A parabolic quantum dot with Rashba coupling in a magnetic field

An electron in the continuum plane has H = ½π² + 2r² + ½(σ_xπ_y − σ_yπ_x), with π = p + 1.5(−y, x) for a field B = 3, Pauli matrices σ and ħ = m = e = 1. Enclose E, the lowest level with J = L_z + σ_z/2 = −5/2.

Bounds, including intermediate ones, are rounded outwards (lower ones down, upper ones up). Relative gaps and percentages come from the printed numbers.

The Fock–Darwin frequencies are Ω = √(4 + 2.25) = 2.5 and Ω ± B/2 = 4 and 1. With n₊ and n₋ circular quanta, L_z = n₊ − n₋ and the energy is 2.5 + 4n₊ + n₋. The coupling raises n₊ while turning ↑ to ↓, with the squared element (0.5·4)²(n₊ + 1)/2.5 = 1.6(n₊ + 1), and raises n₋ while turning ↓ to ↑, with 0.1(n₋ + 1). The sector is a chain with energies aᵢ and bonds bᵢ from i to i + 1:
i | n₊, n₋, spin | aᵢ | bᵢ²
0 | 0, 2, ↓ | 4.5 | 0.3
1 | 0, 3, ↑ | 5.5 | 1.6
2 | 1, 3, ↓ | 9.5 | 0.4
3 | 1, 4, ↑ | 10.5 | 3.2
4 | 2, 4, ↓ | 14.5 | 0.5
5 | 2, 5, ↑ | 15.5 | 4.8
6 | 3, 5, ↓ | 19.5 | 0.6

Read as a gauge field, the coupling costs 0.25, and the diamagnetic inequality gives H ≥ 2 − 0.25 = 1.75. Completing a square on each mode instead leaves 2.5 − 0.4 for ↑ and 2.5 − 0.1 for ↓, so H ≥ 2.1.

Cutting the chain gives upper bounds. For lower bounds, Cauchy–Schwarz trades each bond b of the tail for shifts −w and −b²/w of its two sites. If the tail then stays above ε, there are at most as many levels below ε as negative pivots dᵢ = aᵢ − ε − bᵢ²/dᵢ₊₁.

Keep 3 sites, with w alternating between 0.067 and 0.32 from b₂ on. Site 3 becomes 10.5 − 0.32 − 0.4/0.067 ≥ 4.20985, and site 4 becomes 14.5 − 0.067 − 3.2/0.32 ≥ 4.43300. Every two sites these rise by 3.5 and 0. At ε = 4.19868:
  d₂ = 5.30132 − 0.067 ≈ 5.23432
  d₁ = 1.30132 − 1.6/5.23432 ≈ 0.9956451
  d₀ = 0.30132 − 0.3/0.9956451 ≈ 0.0000078
With no negative pivots, E ≥ 4.19868. The plain cut at ε = 4.19957 has
  d₂ = 5.30043
  d₁ = 1.30043 − 1.6/5.30043 ≈ 0.9985677
  d₀ = 0.30043 − 0.3/0.9985677 ≈ −0.00000031
With one negative pivot, E ≤ 4.19957.

Keep 5 sites, with w alternating between 0.046 and 0.32 from b₄ on. Site 5 becomes 15.5 − 0.32 − 0.5/0.046 ≥ 4.31043478, and site 6 becomes 19.5 − 0.046 − 4.8/0.32 ≥ 4.45400000. Every two sites these rise by 2.8 and 0. At ε = 4.19868879:
  d₄ = 10.30131121 − 0.046 ≈ 10.255311
  d₃ = 6.30131121 − 3.2/10.255311 ≈ 5.9892778
  d₂ = 5.30131121 − 0.4/5.9892778 ≈ 5.234525194
  d₁ = 1.30131121 − 1.6/5.234525194 ≈ 0.9956483388
  d₀ = 0.30131121 − 0.3/0.9956483388 ≈ 0.0000000057
With no negative pivots, E ≥ 4.19868879. The plain cut at ε = 4.19868901 has
  d₄ = 10.30131099
  d₃ = 6.30131099 − 3.2/10.3013 ≈ 5.99067
  d₂ = 5.30131099 − 0.4/5.99067 ≈ 5.2345405
  d₁ = 1.30131099 − 1.6/5.2345405 ≈ 0.995649013
  d₀ = 0.30131099 − 0.3/0.995649013 ≈ −0.000000010
With one negative pivot, E ≤ 4.19868901.

In exact arithmetic, with gaps relative to the oscillator energy 2.5:
sites | first w | lower | upper | relative gap | seconds
1 | 0.31 | 4.18 | 4.51 | 0.13 | 0.03
2 | 0.32 | 4.195 | 4.259 | 0.026 | 0.04
3 | 0.067 | 4.19868 | 4.19957 | 3.6e-4 | 0.04
4 | 0.32 | 4.198687 | 4.198734 | 1.9e-5 | 0.04
5 | 0.046 | 4.19868879 | 4.19868901 | 8.8e-8 | 0.04

The eigenstate's weights on sites 0 to 4 are about 0.7573, 0.2291, 0.0134, 1.5e-4 and 4.5e-6 (uncertified). They give ⟨σ_z⟩ ≈ −0.541. Second-order perturbation theory from site 0 gives 4.5 − 0.3/1 ≈ 4.20000, which is above the best upper bound by 0.052% of 2.5.

The lowest level at six values of J:
J | without the coupling | lower | upper
3/2 | 6.5 | 5.81425 | 5.81426
1/2 | 2.5 | 2.13202 | 2.13203
−1/2 | 2.5 | 2.37641 | 2.37642
−3/2 | 3.5 | 3.28026 | 3.28027
−5/2 | 4.5 | 4.19868 | 4.19869
−7/2 | 5.5 | 5.12653 | 5.12654
Of these, J = 1/2 is the lowest. Any other J has n₊ ≥ 2 or n₋ ≥ 4, so its quanta carry at least 4. Completing squares with a share 0.3 of that energy absorbs the coupling, and leaves at least 2.5 + 0.7·4 + min(−0.4/0.3, −0.1/0.3) ≥ 3.966, so J = 1/2 is the ground state.